Bounds on the magnetization curve of the spin-1 Heisenberg antiferromagnet on the simple cubic lattice with third-neighbour bonds, J = (1, 1)

Spins 1 sit on the infinite simple cubic lattice with third-neighbour bonds. Its 3D cell has one site (A), and A(1,0,0) is A shifted by (1,0,0) cells. Each cell's seven bonds form two symmetry classes:
class 1, J₁ = 1: A–A(1,0,0), A–A(0,1,0), A–A(0,0,1) (first neighbours, making a connected net)
class 2, J₂ = 1: A–A(1,1,1), A–A(1,1,−1), A–A(1,−1,1), A–A(1,−1,−1) (third neighbours, making separate nets)
H = Σ J Sᵢ·Sⱼ − h Σ Sᶻᵢ counts each bond once, with ħ = 1. Bound the ground-state energy per site e at every h ≥ 0, and the field h* at which all spins become polarized.

Decimal bounds and ranges are rounded outwards (lower ends down, upper ends up). Gaps come from the rounded bounds.

Let c₁, c₂ be the mean of ⟨S·S⟩ over each class, and m that of ⟨Sᶻ⟩. Then e = 3c₁ + 4c₂ − hm. A piece with total spin T has Tᶻ ≤ T, so any rising line under its levels, plotted against T, is an operator inequality in Tᶻ. Averaged over the piece's symmetry copies, it holds for these means in any state. S₁, S₂, … are a piece's spins as listed, and a sum of spins shares its letter with its quantum number.

The bond A–A(1,0,0) has levels −2, −1, 1 at T = 0, 1, 2, so c₁ ≥ max[−2, 2m − 2, 4m − 3].
The bond A–A(1,1,1) likewise gives c₂ ≥ max[−2, 2m − 2, 4m − 3].
(a) On the complete bipartite graph of 3 + 3 sites {A, A(2,0,0), A(1,1,0), A(1,0,0), A(1,1,1), A(1,1,−1)}, K = S₁+S₂+S₃, L = S₄+S₅+S₆ and T = K+L give K·L = (1/2)T(T+1) − (1/2)L(L+1) − (1/2)K(K+1). Its lowest level for each T is −12, −11, −9, −6, −2, 3, 9 at T = 0, 1, 2, 3, 4, 5, 6, and Tᶻ averages to 6m. So
  5c₁ + 4c₂ ≥ max[−12, 6m − 12, 12m − 13, 18m − 15, 24m − 18, 30m − 22, 36m − 27].
(b) On the eight-arm star {A, A(1,1,1), A(1,1,−1), A(1,−1,1), A(1,−1,−1), A(−1,1,1), A(−1,1,−1), A(−1,−1,1), A(−1,−1,−1)}, K = S₂+…+S₉ and T = S₁+K give S₁·K = (1/2)T(T+1) − (1/2)K(K+1) − 1. Its lowest level for each T is −2, −3, −4, −5, −6, −7, −8, −9, −1, 8 at T = 0, 1, 2, 3, 4, 5, 6, 7, 8, 9, and Tᶻ averages to 9m. So
  8c₂ ≥ max[−9, 72m − 65, 81m − 73].
(c) On the six-arm star {A, A(1,0,0), A(−1,0,0), A(0,1,0), A(0,−1,0), A(0,0,1), A(0,0,−1)}, K = S₂+…+S₇ and T = S₁+K give S₁·K = (1/2)T(T+1) − (1/2)K(K+1) − 1. Its lowest level for each T is −2, −3, −4, −5, −6, −7, −1, 6 at T = 0, 1, 2, 3, 4, 5, 6, 7, and Tᶻ averages to 7m. So
  6c₁ ≥ max[−7, 42m − 37, 49m − 43].

Minimizing e under these, with c₁ ≤ 1, c₂ ≤ 1 and |m| ≤ 1, gives a broken line:
h | optimal c₁, c₂ | optimal m | e ≥
0 to 36/5 | −7/6, −9/8 | 2/9 | −8 − (2/9)h
36/5 to 54/5 | −9/10, −9/8 | 1/3 | −36/5 − (1/3)h
54/5 to 14 | −21/40, −9/8 | 7/16 | −243/40 − (7/16)h
14 to 104/5 | −2/5, −1 | 1/2 | −26/5 − (1/2)h
104/5 to 122/5 | −2/15, −1/3 | 2/3 | −26/15 − (2/3)h
122/5 to 28 | 1/3, 1/3 | 5/6 | 7/3 − (5/6)h
above 28 | 1, 1 | 1 | 7 − h
As e is concave in h, and its slope is at least −1, only the corners need proof, each by a positive combination of the inequalities. For example:
  h = 0: e = 4c₂ + 3c₁ ≥ −9/2 − 7/2 = −8
  h = 14: e = (8/5)(c₂ − 2m) + (3/5)(5c₁ + 4c₂ − 18m) ≥ −16/5 − 9 = −61/5
  h = 28: e = 3(c₁ − 4m) + 4(c₂ − 4m) ≥ −9 − 12 = −21

Trial states give upper bounds. In the cone state the spins have an azimuth advancing by 180°, 180° and 180° per cell along the axes, and one polar angle θ. So e ≤ −7 sin²θ + 7 cos²θ − h cos θ, which is least at cos θ = (1/28)h, up to 1.
State 1 has all spins up: c₁ = 1, c₂ = 1 and m = 1, so e ≤ 7 − h.

The pieces are added one at a time below. Gaps are relative to 7.000, the size of the trial energy at h = 0. The last column is what the inequalities allow once e is at most the trial energy, before that is rounded.
h | e ≥ from bonds | with (a) | with (b) | with (c) | e ≤ | gap | m over its saturated value
0 | −14.000 | −10.400 | −9.000 | −8.000 | −7.000 (cone) | 14% | ≤ 0.36
5 | −14.000 | −10.400 | −9.234 | −9.112 | −7.446 (cone) | 24% | ≤ 0.52
10 | −14.000 | −10.934 | −10.534 | −10.534 | −8.785 (cone) | 25% | 0.07 to 0.64
15 | −14.500 | −12.700 | −12.700 | −12.700 | −11.017 (cone) | 24% | 0.20 to 0.75
20 | −17.000 | −15.200 | −15.200 | −15.200 | −14.142 (cone) | 15% | 0.36 to 0.86
25 | −19.500 | −18.500 | −18.500 | −18.500 | −18.160 (cone) | 4.9% | 0.60 to 0.95

Above h = 28 the lower bound equals the polarized state's energy, so h* ≤ 28. The cone is lower than that state up to h = 28. So h* = 28 exactly.